Adding strictly correlated electrons to 9 sites of a triangular lattice

A finite lattice model has any number of electrons, at most one per site. Along two unit vectors at 60°, the sites are A (2,0), B (3,0), C (2,1), D (3,1), E (1,2), F (2,2), G (3,2), H (0,3), J (1,3):

   A B
    C D
   E F G
  H J

The softened Coulomb pair energy 120/√(r² + 2) is rounded to w = 69, 54, 49, 40, 36 at squared distances r² = 1, 3, 4, 7, 9. For 0 ≤ x ≤ 1 the mean occupations are ρ = A 0.2, B 0.3, C 0.5, D 0.4, E 0.4, F 0.5, G x, H x, J 0.3. A plan is a mixture of configurations (lists of occupied sites) with these means, and V(x) is the least mean repulsion of any plan.

The pair energies are
   B  C  D  E  F  G  H  J
A 69 69 54 54 49 40 40 40
B    69 69 49 54 49 36 40
C       69 69 69 54 49 54
D          54 69 69 40 49
E             69 49 69 69
F                69 54 69
G                   40 54
H                      69

Lower bounds. For a potential u on the sites, let c be the least of repulsion minus summed u over the 512 configurations. Averaging over a plan gives V(x) ≥ c + Σ u_i ρ_i(x), a line of slope u_G + u_H. Each u below is optimal at the stated x, and a configuration that attains c is in brackets.
1. At x = 0, u = (108, 113, 137, 122, 127, 127, 102, 94, 108) has c = 162 − 357 = −195 (ADE) and Σuρ = 319.5 + 196x, so V ≥ 124.5 + 196x.
2. At x = 1, u = (188, 201, 240, 234, 242, 250, 219, 206, 228) has c = 509 − 1089 = −580 (ADEGH) and Σuρ = 601.7 + 425x, so V ≥ 21.7 + 425x.
3. Lines 1 and 2 cross at x ≈ 0.45, where u = (147, 158, 191, 178, 186, 196, 163, 153, 171) has c = 306 − 674 = −368 (ADFH) and Σuρ = 467.2 + 316x, so V ≥ 99.2 + 316x.
4. Lines 1 and 3 cross at x ≈ 0.21, where u = (143, 143, 172, 163, 163, 178, 149, 134, 149) has c = 306 − 618 = −312 (ADFH) and Σuρ = 421.6 + 283x, so V ≥ 109.6 + 283x.
5. Lines 2 and 3 cross at x ≈ 0.71, where u = (188, 194, 232, 223, 232, 237, 208, 199, 217) has c = 509 − 1050 = −541 (ADEGH) and Σuρ = 577.4 + 407x, so V ≥ 36.4 + 407x.
6. Lines 1 and 4 cross at x ≈ 0.17, where u = (112, 112, 141, 132, 132, 146, 117, 103, 117) has c = 172 − 390 = −218 (ADF) and Σuρ = 340.2 + 220x, so V ≥ 122.2 + 220x.
7. Lines 3 and 4 cross at x ≈ 0.32, where u = (143, 153, 182, 173, 178, 188, 159, 149, 164) has c = 306 − 653 = −347 (ADFH) and Σuρ = 449.1 + 308x, so V ≥ 102.1 + 308x.
8. Lines 3 and 5 cross at x ≈ 0.69, where u = (147, 153, 191, 182, 191, 196, 167, 158, 176) has c = 306 − 683 = −377 (ADFH) and Σuρ = 470.8 + 325x, so V ≥ 93.8 + 325x.
9. Lines 2 and 5 cross at x ≈ 0.82, where u = (188, 203, 236, 232, 236, 246, 217, 204, 222) has c = 509 − 1077 = −568 (ADEGH) and Σuρ = 593.3 + 421x, so V ≥ 25.3 + 421x.
10. Lines 1 and 6 cross at x ≈ 0.10, where u = (108, 112, 137, 122, 128, 128, 103, 95, 109) has c = 162 − 358 = −196 (ADE) and Σuρ = 320.4 + 198x, so V ≥ 124.4 + 198x.
11. Lines 3 and 7 cross at x ≈ 0.36, where u = (146, 156, 188, 176, 184, 194, 162, 152, 170) has c = 306 − 668 = −362 (ADFH) and Σuρ = 462 + 314x, so V ≥ 100 + 314x.
12. Lines 5 and 9 cross at x ≈ 0.79, where u = (188, 195, 232, 224, 232, 238, 209, 200, 218) has c = 509 − 1053 = −544 (ADEGH) and Σuρ = 578.9 + 409x, so V ≥ 34.9 + 409x.

Upper bounds. At both ends, and wherever the highest line changes, a plan attains it:
x = 0: 0.3 CF + 0.2 BEF + 0.1 ADE + 0.1 ADJ + 0.1 BCJ + 0.1 CDJ + 0.1 DE costs 0.3·69 + 0.2·172 + 0.1·162 + 0.1·143 + 0.1·163 + 0.1·172 + 0.1·54 = 124.5.
Lines 1 and 10, x = 0.1/2 = 0.05: 0.25 BEF + 0.25 CF + 0.15 ADJ + 0.15 CDJ + 0.05 ADE + 0.05 BEG + 0.05 CDH + 0.05 CE costs 0.25·172 + 0.25·69 + 0.15·143 + 0.15·172 + 0.05·162 + 0.05·147 + 0.05·158 + 0.05·69 = 134.3.
Lines 10 and 6, x = 2.2/22 = 0.1: 0.3 BEF + 0.2 CDJ + 0.2 CF + 0.1 ADJ + 0.1 AEG + 0.1 CDH costs 0.3·172 + 0.2·172 + 0.2·69 + 0.1·143 + 0.1·143 + 0.1·158 = 144.2.
Lines 6 and 4, x = 12.6/63 = 0.2: 0.3 BEF + 0.3 CDJ + 0.1 ADF + 0.1 AEG + 0.1 CFH + 0.1 CGH costs 0.3·172 + 0.3·172 + 0.1·172 + 0.1·143 + 0.1·172 + 0.1·143 = 166.2.
Lines 4 and 7, x = 7.5/25 = 0.3: 0.3 BEF + 0.3 CDJ + 0.1 ADFH + 0.1 AFGH + 0.1 CEG + 0.1 CGH costs 0.3·172 + 0.3·172 + 0.1·306 + 0.1·292 + 0.1·172 + 0.1·143 = 194.5.
Lines 7 and 11, x = 2.1/6 = 0.35: 0.3 CDJ + 0.2 BEF + 0.15 CEG + 0.1 ADFH + 0.1 AFGH + 0.05 BEGH + 0.05 BFGH + 0.05 CFH costs 0.3·172 + 0.2·172 + 0.15·172 + 0.1·306 + 0.1·292 + 0.05·292 + 0.05·302 + 0.05·172 = 209.9.
Lines 11 and 3, x = 0.8/2 = 0.4: 0.2 ADFH + 0.2 CDJ + 0.2 CEG + 0.1 BEF + 0.1 BEGJ + 0.1 BFGH + 0.1 CFH costs 0.2·306 + 0.2·172 + 0.2·172 + 0.1·172 + 0.1·310 + 0.1·302 + 0.1·172 = 225.6.
Lines 3 and 8, x = 5.4/9 = 0.6: 0.2 ADFH + 0.2 BEGJ + 0.2 CFGH + 0.1 BEGH + 0.1 CDFH + 0.1 CDJ + 0.1 CEG costs 0.2·306 + 0.2·310 + 0.2·335 + 0.1·292 + 0.1·350 + 0.1·172 + 0.1·172 = 288.8.
Lines 8 and 5, x = 57.4/82 = 0.7: 0.3 BEGJ + 0.2 ADFH + 0.2 CFGH + 0.1 CDFH + 0.1 CDGH + 0.1 CEGH costs 0.3·310 + 0.2·306 + 0.2·335 + 0.1·350 + 0.1·321 + 0.1·330 = 321.3.
Lines 5 and 12, x = 1.5/2 = 0.75: 0.3 CFGH + 0.25 BEGJ + 0.1 ADEGH + 0.1 ADFH + 0.1 CDFH + 0.05 BEGH + 0.05 CDGH + 0.05 CDHJ costs 0.3·335 + 0.25·310 + 0.1·509 + 0.1·306 + 0.1·350 + 0.05·292 + 0.05·321 + 0.05·330 = 341.65.
Lines 12 and 9, x = 9.6/12 = 0.8: 0.3 CFGH + 0.2 BEGJ + 0.2 CDFH + 0.1 ADEGH + 0.1 ADGHJ + 0.1 BEGH costs 0.3·335 + 0.2·310 + 0.2·350 + 0.1·509 + 0.1·495 + 0.1·292 = 362.1.
Lines 9 and 2, x = 3.6/4 = 0.9: 0.3 CFGH + 0.1 ADEGH + 0.1 ADGHJ + 0.1 BCGHJ + 0.1 BEFGH + 0.1 BEGJ + 0.1 CDFH + 0.1 DEGH costs 0.3·335 + 0.1·509 + 0.1·495 + 0.1·514 + 0.1·538 + 0.1·310 + 0.1·350 + 0.1·321 = 404.2.
x = 1: 0.3 CFGH + 0.2 BEFGH + 0.1 ADEGH + 0.1 ADGHJ + 0.1 BCGHJ + 0.1 CDGHJ + 0.1 DEGH costs 0.3·335 + 0.2·538 + 0.1·509 + 0.1·495 + 0.1·514 + 0.1·547 + 0.1·321 = 446.7.
Mixing neighbouring plans attains it in between, so V is exact throughout. Its greatest sag below its end-to-end chord is 29.02, and relative to that the largest gap was 98% with 2 lines, 12% with 3, 6.6% with 4, 6.2% with 5, 2.8% with 6 or 7, 1.1% with 8, 0.32% with 9 and 0.30% with 10 or 11.

At a kink two potentials are optimal, so their difference stops a combination of counts n from fluctuating:
x | slope | in every optimal plan
0.05 | 196 → 198 | n(EFGHJ) − n(B) = 1
0.1 | 198 → 220 | 9n(F) + 7n(G) + 5n(D) + 4n(HJ) + 2n(ACE) = 11, and also n(DFG) = 1
0.2 | 220 → 283 | 32n(FGJ) + 31n(ABCDEH) = 94
0.3 | 283 → 308 | 3n(EHJ) + 2n(BCDFG) = 7
0.35 | 308 → 314 | 2n(CEFJ) + n(ABDGH) = 5
0.4 | 314 → 316 | 3n(C) + 2n(BDEF) + n(AGHJ) = 6
0.6 | 316 → 325 | 5n(EHJ) + 4n(DG) − 5n(B) = 9, and also n(DG) = 1
0.7 | 325 → 407 | n(ABCDEFGHJ) = 4
0.75 | 407 → 409 | n(BDFGHJ) = 3
0.8 | 409 → 421 | 2n(BDFG) + n(CEHJ) = 6
0.9 | 421 → 425 | 3n(EJ) + 2n(CF) + n(DGH) − n(B) = 6, and also n(CDEFGJ) = 3
For any bias b between 325 and 407, V(x) − bx is least at x = 0.7. Of the slope's overall rise of 229, the kinks where the total number is sharp carry 63 at x = 0.2 (three electrons) and 82 at x = 0.7 (four electrons).